A two-dimensional donor in a disc with a magnetic field: local-energy bounds

In effective atomic units, H = ½(−i∇ + A)² − 1/r acts in the 2D continuum region r < 6, with ψ = 0 at r = 6. The vector potential A_φ = 0.125r describes a uniform field B = 0.25. States go as e^(imφ). Bound E, the lowest level with m = −1, from both sides. Levels are counted within that sector.

Bounds, including intermediate ones, are rounded outwards (lower ones down, upper ones up). Gaps and shortfalls come from the printed numbers.

Here ½(m/r + A_φ)² = 0.5/r² − 0.125 + 0.0078125r². The terms −0.125 + 0.0078125r² are at least −0.125. Removing the wall at r = 6 lowers every level, to the Coulomb level n = 1 + 1/2 = 3/2, so E ≥ −1²/(2·1.5²) − 0.125 ≥ −0.3473. The tangent 1/r ≤ (1/2)/r² + 1/2 turns the empty cavity's Bessel order 1 into 0. That function's first positive zero exceeds 2.404, so E ≥ 2.404²/72 − 1/2 − 0.125 ≥ −0.5448.

Put r = 6x and write the radial function as r f(x). On 0 < x < 1,
  Hf = [−4x f″ − 12f′ − (48 + 36x − 81x³)f]/(288x).
The boundary condition is f(1) = 0. If f > 0 inside, E lies between the extremes of the local energy e = Hf/f (Barta). For e to stay finite, f needs f′(0) = −4f(0) (the cusp) and f″(1) = −3f′(1).

For f = a₀ + a₁x + a₂x² + a₃x³ that means 4a₀ + a₁ = 0, a₀ + a₁ + a₂ + a₃ = 0 and 3a₁ + 8a₂ + 15a₃ = 0, so f = 7 − 28x + 33x² − 12x³ = (1 − x)(7 − 21x + 12x²). It has a zero between 0 and 1/2, since f(1/2) = −1/4, and gives no bound.

Degree 6 allows:
  f = (1 − x)(36 − 108x + 147x² − 111x³ + 46x⁴ − 8x⁵) = 36 − 144x + 255x² − 258x³ + 157x⁴ − 54x⁵ + 8x⁶,
  f′ = −144 + 510x − 774x² + 628x³ − 270x⁴ + 48x⁵,
  f″ = 510 − 1548x + 1884x² − 1080x³ + 240x⁴,
  288x·Hf = −2544x + 8424x² − 8952x³ − 2352x⁴ + 16059x⁵ − 19338x⁶ + 12429x⁷ − 4374x⁸ + 648x⁹,
  e = (−848 + 1960x − 1024x² − 1808x³ + 3545x⁴ − 2901x⁵ + 1242x⁶ − 216x⁷)/(3456 − 10368x + 14112x² − 10656x³ + 4416x⁴ − 768x⁵).
Expand both polynomials in x^j(1 − x)^(7 − j):
j | numerator | denominator | ratio
0 | −848 | 3456 | −0.2454
1 | −3976 | 13824 | −0.2876
2 | −7072 | 24480 | −0.2889
3 | −7208 | 25344 | −0.2844
4 | −4407 | 16512 | −0.2669
5 | −1762 | 6720 | −0.2622
6 | −453 | 1632 | −0.2776
7 | −50 | 192 | −0.2604
The denominators are positive, so f has no other zero and e is a weighted mean of the ratios. Rows 2 and 0, rounded outwards, prove −0.2889 ≤ E ≤ −0.2453.

Degree 9 does better:
  f = (1 − x)(179 − 537x + 780x² − 783x³ + 690x⁴ − 544x⁵ + 324x⁶ − 119x⁷ + 20x⁸) = 179 − 716x + 1317x² − 1563x³ + 1473x⁴ − 1234x⁵ + 868x⁶ − 443x⁷ + 139x⁸ − 20x⁹,
  f′ = −716 + 2634x − 4689x² + 5892x³ − 6170x⁴ + 5208x⁵ − 3101x⁶ + 1112x⁷ − 180x⁸,
  f″ = 2634 − 9378x + 17676x² − 24680x³ + 26040x⁴ − 18606x⁵ + 7784x⁶ − 1440x⁷,
  288x·Hf = −14220x + 56340x² − 99297x³ + 100328x⁴ − 53775x⁵ − 12207x⁶ + 64849x⁷ − 82758x⁸ + 66264x⁹ − 35163x¹⁰ + 11259x¹¹ − 1620x¹²,
  e = (−14220 + 42120x − 57177x² + 43151x³ − 10624x⁴ − 22831x⁵ + 42018x⁶ − 40740x⁷ + 25524x⁸ − 9639x⁹ + 1620x¹⁰)/(51552 − 154656x + 224640x² − 225504x³ + 198720x⁴ − 156672x⁵ + 93312x⁶ − 34272x⁷ + 5760x⁸).
Expand both polynomials in x^j(1 − x)^(10 − j):
j | numerator | denominator | ratio
0 | −14220 | 51552 | −0.27584
1 | −100080 | 360864 | −0.27733
2 | −317997 | 1152576 | −0.27590
3 | −604345 | 2190240 | −0.27593
4 | −757643 | 2744928 | −0.27602
5 | −658636 | 2384352 | −0.27623
6 | −402682 | 1462176 | −0.27540
7 | −173405 | 628992 | −0.27569
8 | −50623 | 183456 | −0.27594
9 | −9117 | 33120 | −0.27527
10 | −798 | 2880 | −0.27708
Rows 1 and 9, rounded outwards, prove −0.27734 ≤ E ≤ −0.27527. Subdivision sharpens that to −0.27709 ≤ E ≤ −0.27575, with e least at x = 1.

The next level in the sector is Δ ≈ 0.473 higher. Polynomials fitted to flatten e about a numerical solution's energy, checked exactly, give:
degree | lower | upper | gap/Δ | seconds
5 | −0.304 | −0.224 | 0.17 | 0.008
7 | −0.2783 | −0.2738 | 0.0095 | 0.01
9 | −0.27619 | −0.27607 | 2.5e-4 | 0.02
11 | −0.2761312 | −0.2761282 | 6.3e-6 | 0.02
14 | −0.2761297157 | −0.2761297063 | 2.0e-8 | 0.03

At E ≈ −0.27613 the eigenfunction's series begins 1 − 4x + 7.36x² − 8.79x³ + 8.58x⁴ − 7.99x⁵, and f/179 begins 1 − 4x + 7.36x² − 8.73x³ + 8.23x⁴ − 6.89x⁵. The printed f of degree 9 has ⟨r⟩ ≈ 2.305, against 2.304 for the eigenfunction (both uncertified). Its bounds are 0.0028 Δ apart, while its mean energy is only 1.5e-7 Δ above E (from unrounded values). The comparison bounds fall short of the best upper bound by 0.15 Δ (free atom) and 0.57 Δ (inverse-square tangent).

Local-energy bounds on the same level with ∂ψ/∂r = −σψ at r = 6:
σ | lower | upper
0 | −0.28922 | −0.28921
0.2 | −0.28610 | −0.28609
2 | −0.27926 | −0.27925
∞ (ψ = 0) | −0.27613 | −0.27612